The magnetization curve of the spin-1 Heisenberg sawtooth chain

Each cell n ∈ ℤ has spins aₙ and bₙ of length 1 (ħ = 1), and

H = H₀ − h Sᶻ_total, with H₀ = Σₙ [aₙ·bₙ + bₙ·aₙ₊₁ + 0.5 aₙ·aₙ₊₁].

Bound M, the ground state's Sᶻ per cell, for h ≥ 0.

Bounds on energies, M and h are rounded outwards (lower ones down, upper ones up). Widths come from the printed bounds.

Let e(h) be the ground-state energy per cell. At h = 3.2, the translates of

K = 0.45 a₁·b₁ + 0.55 a₂·b₂ + 0.55 b₁·a₂ + 0.45 b₂·a₃ + 0.25 a₁·a₂ + 0.25 a₂·a₃ − 0.7 aᶻ₁ − 1.8 aᶻ₂ − 0.7 aᶻ₃ − 1.6 bᶻ₁ − 1.6 bᶻ₂

add up to H. The lowest sectors of K begin at −4.275 for total Sᶻ = 1 (45 states), −4.336 for 2 (30), −4.395 for 3 (15) and −4.303 for 4 (5). So e(3.2) ≥ −4.395.

Below, L ≤ e comes in the same way from clusters of up to six spins, with the best added operator that cancels between translates. These are separate certificates, which are not printed, and L(3.2) = −4.342 improves on the bound from K. A matrix-product state with ⟨H₀⟩ ≤ ε and magnetization m (both rounded safely) gives e ≤ U = ε − hm, rounded up. Reversing all spins shows that M ≥ 0 for h > 0. A ground state at h is a trial state at h′, so (h′ − h)M ≤ U(h) − L(h′), and the best h′ on each side gives the last column. A cluster certificate proves M = 2 for h > 4.001.

h | ε | m | U | L | proved M
0 | −2.469 | 0 | −2.469 | −2.474 | within ±0.013
0.4 | −2.469 | 0 | −2.469 | −2.474 | 0 to 0.11
0.8 | −2.3278 | 0.2004 | −2.4881 | −2.511 | 0.03 to 0.38
1.2 | −2.1304 | 0.4007 | −2.6112 | −2.639 | 0.25 to 0.56
1.6 | −1.9113 | 0.5575 | −2.8033 | −2.833 | 0.41 to 0.72
2 | −1.5785 | 0.7418 | −3.0621 | −3.091 | 0.57 to 0.90
2.4 | −1.0048 | 1 | −3.4048 | −3.419 | 0.78 to 1.04
2.8 | −1.0048 | 1 | −3.8048 | −3.82 | 0.96 to 1.35
3.2 | 0.0891 | 1.3764 | −4.3153 | −4.342 | 1.23 to 1.48
3.6 | 0.5001 | 1.5 | −4.8999 | −4.9058 | 1.39 to 1.51
4 | 0.50001 | 1.5 | −5.49999 | −5.50001 | 1.48 to 2
4.4 | 2.5 | 2 | −6.3 | −6.3 | 2

The trial energy −2.469 exceeds L(0.4) by at most 0.005, so M ≤ 0.005/(0.4 − h) below 0.4. For 0 < h ≤ 0.3, this keeps M within 0 to 0.050. The trial state at h = 0 has, averaged over n, ⟨aₙ·bₙ⟩ = −1.372, ⟨bₙ·aₙ₊₁⟩ = −1.372 and ⟨aₙ·aₙ₊₁⟩ = 0.549.

The trial states stay at m ≈ 1 (1/2 of saturation) from h = 2.4 to 2.8, but with U − L up to 0.0152 there, M is held only loosely. The trial state at h = 2.4 has, averaged over n, ⟨aᶻₙ⟩ = 0.278, ⟨bᶻₙ⟩ = 0.722, ⟨aₙ·bₙ⟩ = −0.412, ⟨bₙ·aₙ₊₁⟩ = −0.412 and ⟨aₙ·aₙ₊₁⟩ = −0.363.

The trial energy 0.50001 − 1.5h exceeds L(3.6) by at most 0.00581 and L(4) by at most 0.00002, so 1.5 − 0.00581/(h − 3.6) ≤ M ≤ 1.5 + 0.00002/(4 − h) in between. For 3.7 ≤ h ≤ 3.9, this keeps M within 1.441 to 1.501, where 3/2 is 3/4 of saturation. The trial state at h = 4 has, averaged over n, ⟨aᶻₙ⟩ = 0.667, ⟨bᶻₙ⟩ = 0.833, ⟨aₙ·bₙ⟩ = 0.167, ⟨bₙ·aₙ₊₁⟩ = 0.167 and ⟨aₙ·aₙ₊₁⟩ = 0.333.

At h = 2.8, the rows 2.4 and 3.2 give (−3.419 + 3.8048)/0.4 ≤ M ≤ (−3.8048 + 4.342)/0.4. That interval depends on the cluster (a run of sites in the order a₁, b₁, a₂, …) as follows.

best of up to three clusters of each length, by the sum of both L | L(2.4) | L(3.2) | M(2.8) | width, as a part of saturation | time
a₁b₁a₂ | −3.529 | −4.446 | 0.68 to 1.61 | 47% | 0.06 s
a₁…b₂ | −3.463 | −4.364 | 0.85 to 1.40 | 28% | 0.1 s
b₁…b₃ | −3.442 | −4.353 | 0.90 to 1.38 | 24% | 0.3 s
first table (up to 6 spins) | −3.419 | −4.342 | 0.96 to 1.35 | 20% | 2 s

The rounded table can't prove an exactly flat plateau, but it limits how wide one can be. A state of magnetization M has ⟨H₀⟩ ≥ L + hM for every row of the first table. To be a ground state it must lie at or below every trial energy, which is possible only between the fields listed here for chosen values of M, and in any case not beyond the saturation bound 4.001.

M | ⟨H₀⟩ ≥ | lowest h | highest h
0 | −2.474 | 0 | (−2.3278 + 2.474)/0.2004 ≤ 0.73
1 | −1.019 | (−1.019 + 1.5785)/(1 − 0.7418) ≥ 2.16 | (0.0891 + 1.019)/(1.3764 − 1) ≤ 2.95
3/2 | 0.49999 | (0.49999 − 0.0891)/(1.5 − 1.3764) ≥ 3.32 | (2.5 − 0.49999)/(2 − 1.5) ≤ 4.01